Anisotropic three-photon Rabi model with a Kerr term: bounds on ⟨a†a⟩

A doublet (σz = ±1, σ₊ = σ₋† = |↑⟩⟨↓|) couples to an untruncated oscillator a. In units of a's quantum,
H = a†a + 0.25σz + 0.2a†²a² + 0.1(a³σ₊ + a†³σ₋) + 0.02(a†³σ₊ + a³σ₋).
Enclose ⟨a†a⟩ in the lowest of the states that H connects to |2,↓⟩ (two quanta).

Bounds, which may include a small safety margin, are rounded outwards (lower ones down, upper ones up), and pivots are rounded down. Widths come from the printed numbers.

a³σ₊ annihilates |2,↓⟩, and a†³σ₊ and a†³σ₋ alternately generate |2,↓⟩, |5,↑⟩, |8,↓⟩, |11,↑⟩, |14,↓⟩, …. In this chain d(n) = ⟨n|H|n⟩ and β(n) = ⟨n−1|H|n⟩², counting sites from 0.
|6j+2,↓⟩: d(2j) = (6j+2) − 0.25 + 0.2(6j+2)(6j+1) = 7.2j² + 9.6j + 2.15, β(2j) = 0.01(6j+2)(6j+1)(6j).
|6j+5,↑⟩: d(2j+1) = (6j+5) + 0.25 + 0.2(6j+5)(6j+4) = 7.2j² + 16.8j + 9.25, β(2j+1) = 0.0004(6j+5)(6j+4)(6j+3).
Thus d = 2.15, 9.25, 18.95, 33.25, 50.15, 71.65, 95.75, 124.45, … and β = 0, 0.024, 3.36, 0.396, 21.84, 1.632, 68.4, 4.2504, ….

The lowest state is a trial state for H + εa†a, whose lowest level therefore obeys E(ε) ≤ E(0) + ε⟨a†a⟩. So E(0) is needed from above, and E(±ε) from below. The state ψ = (50, −1) has Σψ² = 2501 and Σdψ² = 5375 + 9.25 = 5384.25, and the links subtract 2(50√0.024) ≥ 15.49, so ⟨H⟩ ≤ (5384.25 − 15.49)/2501 ≤ 2.1467. Its own value of a†a, (5000 + 5)/2501 ≈ 2.00, is no bound.

For ε = 0.05, d(2j) = 7.2j² + 9.9j + 2.25 and d(2j+1) = 7.2j² + 17.1j + 9.5. For any weight q > 0, a link can lower the energy by at most qψ(n)² + (β/q)ψ(n−1)², by a completed square. So H ≥ diag R, with R(n) = d(n) − q(n) − β(n+1)/q(n+1) and q(0) = 0. The weights q(2j) = 0.2(6j+2)(6j+1) and q(2j+1) = 0.2(6j+5)(6j+4) give, for n ≥ 1,
R(2j) = 7.2j² + 9.9j + 2.25 − 0.2(6j+2)(6j+1) − 0.002(6j+3) = 6.288j + 1.844,
R(2j+1) = 7.2j² + 17.1j + 9.5 − 0.2(6j+5)(6j+4) − 0.05(6j+6) = 6j + 5.2.
Beyond site 3, R(n) ≥ R(4) = 14.42 ≥ x = 2.2464, so there the pivots of H − x, eliminated inwards by p(n) = d(n) − x − β(n+1)/p(n+1), are at least q(n). From q(4) = 36.4, rounding down:
p(3): 31.5536 − 21.84/36.4 → 30.9536
p(2): 17.1036 − 0.396/30.9536 → 17.0908
p(1): 7.2536 − 3.36/17.0908 → 7.057
p(0): 0.0036 − 0.024/7.057 → 0.0001
All are positive, so E(0.05) ≥ 2.2464.

For ε = −0.05, d(2j) = 7.2j² + 9.3j + 2.05 and d(2j+1) = 7.2j² + 16.5j + 9. The same q gives R(2j) = 5.688j + 1.644 and R(2j+1) = 5.4j + 4.7. Beyond site 3, R(n) ≥ R(4) = 13.02 ≥ x = 2.0463, and from q(4) = 36.4:
p(3): 30.6537 − 21.84/36.4 → 30.0537
p(2): 16.5037 − 0.396/30.0537 → 16.4905
p(1): 6.9537 − 3.36/16.4905 → 6.7499
p(0): 0.0037 − 0.024/6.7499 → 0.0001
So E(−0.05) ≥ 2.0463.

Hence ⟨a†a⟩ ≥ (2.2464 − 2.1467)/0.05 = 1.994 (which is trivial) and ⟨a†a⟩ ≤ (2.1467 − 2.0463)/0.05 = 2.008. With more digits in the energies, and ⟨a†a⟩ ≈ 2.00 as the scale:
last site kept | ε | lower | upper | width/⟨a†a⟩
1 | ±0.1 | 1.9999 | 2.0032 | 0.0017
1 | ±0.01 | 1.986 | 2.017 | 0.016
1 | ±0.001 | 1.85 | 2.16 | 0.16
3 | ±0.1 | 2.00147 | 2.00162 | 7.5e-5
3 | ±0.01 | 2.001538 | 2.001554 | 8.0e-6
3 | ±0.001 | 2.0015438 | 2.0015484 | 2.3e-6
5 | ±0.1 | 2.00147 | 2.00162 | 7.5e-5
5 | ±0.01 | 2.001539 | 2.001554 | 7.5e-6
5 | ±0.001 | 2.0015452 | 2.0015469 | 8.5e-7

The curvature −E″(0) ≈ 0.0014 adds about 0.0014|ε| to the width at small ε, while errors in the energies are divided by |ε|. From the row with last site 5 and ε = ±0.001, 2.0015452 ≤ ⟨a†a⟩ ≤ 2.0015469.